Bose–Hubbard model on the strained honeycomb lattice at fixed chemical potential: moment bootstrap

Each site of the infinite strained honeycomb lattice (zigzag chains, joined by vertical bonds) holds any number of bosons, n = b†b. A site has 2 zigzag bonds and 1 vertical bond.
H = −Σ_zigzag (b_i†b_j + h.c.) − ¼ Σ_vertical (b_i†b_j + h.c.) + 6 Σ n_i(n_i − 1).
Bound e, the lowest energy per site over all particle numbers.

Bounds and proved ranges are rounded outwards (lower ends down, upper ends up). Gaps come from the rounded bounds.

For a first lower bound, dropping (b_i − b_j)†(b_i − b_j) ≥ 0 from every bond leaves 6n(n − 1) − (9/4)n on each site. For n = 0, 1, 2, … this convex function starts 0, −9/4, 15/2, 117/4, so e ≥ −9/4.

Trial states give the upper bounds −0.683 from a mean-field product with ⟨n⟩ = 0.57 and |⟨b⟩| = 0.60; −0.755 from a product of clusters of 4 sites.

The bootstrap works with the moments of a large periodic lattice's ground state, which stays a ground state when averaged over the space group, complex conjugation and the global phase. Let 1 be a neighbour of site 0 across a zigzag bond and 2 be a neighbour across a vertical bond, and average over the choices. Then
e = 6⟨b†²b²⟩ − 2⟨b₀†b₁⟩ − ¼⟨b₀†b₂⟩.
Minimizing this under constraints that the ground state obeys gives a lower bound. For any operators O, the matrix ⟨O†O′⟩ is positive (positivity), and ⟨[H, O]⟩ = 0 (stationarity). As no O can lower the energy, the matrix G(O, O′) = ½⟨O†[H, O′] + O′†[H, O]⟩ is positive too (stability). For example,
G(b, b) = −12⟨b†²b²⟩ + 2⟨b₀†b₁⟩ + ¼⟨b₀†b₂⟩
G(b†, b†) = 24⟨n⟩ + 12⟨b†²b²⟩ − 2⟨b₀†b₁⟩ − ¼⟨b₀†b₂⟩
G(n, n) = 2⟨b₀†b₁⟩ + ¼⟨b₀†b₂⟩
G(b², b²) = −12⟨b†²b²⟩ − 24⟨b†³b³⟩ + 4⟨b₀†²b₀b₁⟩ + ½⟨b₀†²b₀b₂⟩
G(b†b², b†b²) = −12⟨b†²b²⟩ − 36⟨b†³b³⟩ − 12⟨b†⁴b⁴⟩ + 4⟨b₀†²b₀b₁⟩ + ½⟨b₀†²b₀b₂⟩ + 2⟨b₀†³b₀²b₁⟩ + ¼⟨b₀†³b₀²b₂⟩
G(b†², b†²) = 24 + 192⟨n⟩ + 156⟨b†²b²⟩ + 24⟨b†³b³⟩ − 8⟨b₀†b₁⟩ − ⟨b₀†b₂⟩ − 4⟨b₀†²b₀b₁⟩ − ½⟨b₀†²b₀b₂⟩
G(b, b†b²) = −12⟨b†²b²⟩ − 12⟨b†³b³⟩ + 2⟨b₀†²b₀b₁⟩ + ¼⟨b₀†²b₀b₂⟩

The first rung is positivity for the operators 1, b₀², b₀³, and b, b† and n on site 0 and its 3 neighbours. Later rungs add stationarity and stability, which grow with the moments in use, and these groups of operators with their adjoints (not counting any that the first rung has):
hops (6 operators): b_i†b_j, n_j on bonds at site 0
far (30 operators): b within three steps
two-step (18 operators): b_i†b_k for two-step paths that contain site 0
cubics (32 operators): b_i, n_i b_i, n_i b_j, b_i†b_j² on the hops' bonds
pairs (13 operators): b_i², b_i b_j there
quartics (19 operators): b_i†²b_i², b_i†²b_i b_j, n_i n_j there
integers: ⟨O†(n₀ − m)(n₀ − m − 1)O′⟩ is positive, for m = 0…3 and O of degree 2 or less
Each dual certificate is checked in interval arithmetic. Its residual is controlled by a priori bounds ⟨b†ᵏbᵏ⟩ ≤ 1.2, 0.23, 0.11, 0.046, … for k = 1, 2, …, which follow from G(bᵏ, bᵏ) ≥ 0.

Each row keeps the earlier constraints. Where there was a choice, the first column shows the gap that each candidate would leave, and the best was taken. Gaps to −0.755 are relative to the size of the best trial state's hopping energy, which is 0.887.
gap if added | added | moments | largest matrix | e ≥ | gap | seconds (other candidates excluded)
– | first rung | 11 | 5 | −2.251 | 169% | 0.02
– | stationarity and stability | 21 | 5 | −2.251 | 169% | 0.03
hops 73%, far 169%, two-step 117%, cubics 22%, pairs 169%, quartics 169%, integers 167%* | cubics | 79 | 20 | −0.950 | 22% | 0.06
hops 22%, far 18%, two-step 22%, pairs 20%, quartics 22%, integers 20% | far | 192 | 35 | −0.913 | 18% | 0.1
hops 18%, two-step 18%, pairs 17%, quartics 18%, integers 16% | integers | 262 | 35 | −0.894 | 16% | 0.3
hops 16%, two-step 16%, pairs 15%, quartics 16% | pairs | 294 | 35 | −0.892 | 15% | 0.6
hops 15%, two-step 15%, quartics 15% | quartics | 328 | 35 | −0.889 | 15% | 0.4
hops 14%, two-step 15% | hops | 872 | 35 | −0.881 | 14% | 2
– | two-step | 881 | 48 | −0.859 | 12% | 2
The last rung has 125 stationarity equations. Its gap is 34% without stability, 15% without quartics, 15% without hops, 14% without two-step, 14% without far, 14% without cubics and still 12% without any one of integers, stationarity or pairs. An asterisk means that the solver stalled short of the optimum, and the entry is the best that was certified with those constraints or some of them.

Some optimal moments of the first and last rungs follow. They are uncertified, and quantities at an optimum use their unrounded values. Extremizing a moment on the last rung, with the energy held below the best trial state's, proves a range for it. A dash marks a first-rung moment that isn't in e.
moment | first rung | last rung | proved range
⟨n⟩ | 1.00 | 0.62 | 0.45 to 0.78
⟨b†²b²⟩ | 0.000 | 0.024 | 0.006 to 0.038
⟨b₀†b₁⟩ | 1.00 | 0.46 | 0.36 to 0.49
⟨b₀†b₂⟩ | 1.00 | 0.34 | −0.17 to 0.47
⟨n₀n₁⟩ | – | 0.29 | 0.08 to 0.54
⟨b†³b³⟩ | – | 0.00014 | −0.00001 to 0.00045
At the last optimum, G(b, b†b²)² ≤ G(b, b) G(b†b², b†b²) reads 0.115² ≤ 0.715 × 0.0565. The density is strictly between 0 and 1, which excludes a Mott insulator of integer filling. In all, −0.859 ≤ e ≤ −0.755. Fitted to the last rung's moments, the operator A ≈ b₀ + 2.57n₀b₀ − 0.62 Σ_zigzag b_j − 0.18 Σ_vertical b_j + 0.14n₀ Σ_zigzag b_j + 0.07n₀ Σ_vertical b_j − 0.4 Σ_zigzag n_j b_j − 0.21 Σ_vertical n_j b_j has ⟨A†A⟩ = 0.0014 before rounding, against 0.62 for its first term alone, so its square is a nearly tight constraint.

With stationarity, stability, cubics, far and integers added, at other chemical potentials:
coefficient of Σ n | e ≥ | trial state's e | ⟨n⟩
−3 | −3.401 | −3.317 | 0.87 to 1.03
−6 | −6.44 | −6.31 | 0.97 to 1.13